Zero-energy scattering off a soft barrier

(a) In three dimensions H = −∇² + V (ħ²/2m = 1), with V = 40 − 40r for r < 1 and V = 0 beyond. The regular zero-energy solution with ℓ = 0 has the radial part 1 − a/r outside. Enclose a.
(b) The regular zero-energy solution with ℓ = 1 has the radial part r(1 − a/r³) outside. The rest is as in (a).

Bounds are rounded outwards (lower ones down, upper ones up). Gaps and percentages come from the rounded numbers as printed.

(a) Write that part as f. Then f + Kf = 1, where K takes each rⁿ in Vf to (n + 3 − rⁿ⁺²)/((n + 2)(n + 3)). K is positive for the product (f, g) = ∫Vfg r²dr, and a = (1, (1 + K)⁻¹1). The Born terms are mₖ = (1, Kᵏ1).

m₀ = (1, 1) = 40/3 − 10 = 10/3. As K ≥ 0, a ≤ 10/3 < 3.334.

K1 = 20/3 − 20r²/3 + 10r³/3, so m₁ = (1, K1) = 800/9 − 200/3 − 160/3 + 200/3 − 400/21 = 1040/63. Schwinger's a ≥ 2(1, g) − (g, (1 + K)g) with constant g gives a ≥ m₀²/(m₀ + m₁) = (10/3)²/(1250/63) = 14/25 = 0.56.

m₂ = (K1, K1) = 16000/27 − 4000/9 − 6400/9 + 8000/9 − 4000/9 + 20000/81 − 400/9 = 6800/81. The same step on m₀ − a = (1, K(1 + K)⁻¹1) gives a ≤ m₀ − m₁²/(m₁ + m₂) = 10/3 − (1040/63)²/(56960/567) = 1160/1869 < 0.621.

So 0.560 ≤ a ≤ 0.621, a gap of 10% of a itself. Numerically (uncertified) a ≈ 0.5991. On the same scale the lower bound misses it by 6.5%, and the upper bounds 3.334 and 0.621 by 457% and 3.7%. The partial sums of the Born series Σ(−1)ᵏmₖ are 3.33, −13.2 and 70.8, and it diverges, since its terms have begun to grow.

(b) Write that part as rf. Then f + Kf = 1, where K takes each rⁿ in Vf to ((n + 5)/3 − rⁿ⁺²)/((n + 2)(n + 5)). K is positive for the product (f, g) = (1/3)∫Vfg r⁴dr, and a = (1, (1 + K)⁻¹1).

m₀ = (1, 1) = 8/3 − 20/9 = 4/9. As K ≥ 0, a ≤ 4/9 < 0.4445.

K1 = 20/9 − 4r² + 20r³/9, so m₁ = (1, K1) = 160/27 − 400/81 − 160/21 + 280/27 − 800/243 = 760/1701. Schwinger's a ≥ 2(1, g) − (g, (1 + K)g) with constant g gives a ≥ m₀²/(m₀ + m₁) = (4/9)²/(1516/1701) = 84/379 > 0.2216.

m₂ = (K1, K1) = 3200/243 − 8000/729 − 6400/189 + 11200/243 + 19840/2187 − 1216/27 + 73600/2673 − 4000/729 = 85088/168399. The same step on m₀ − a = (1, K(1 + K)⁻¹1) gives a ≤ m₀ − m₁²/(m₁ + m₂) = 4/9 − (760/1701)²/(22904/24057) < 0.2348.

So 0.2216 ≤ a ≤ 0.2348, a gap of 5.7% of a itself. Numerically (uncertified) a ≈ 0.23204. On the same scale the lower bound misses it by 4.5%, and the upper bounds 0.4445 and 0.2348 by 92% and 1.2%. The partial sums of the Born series Σ(−1)ᵏmₖ are 0.444, −0.00235 and 0.503, and it diverges, since its terms have begun to grow.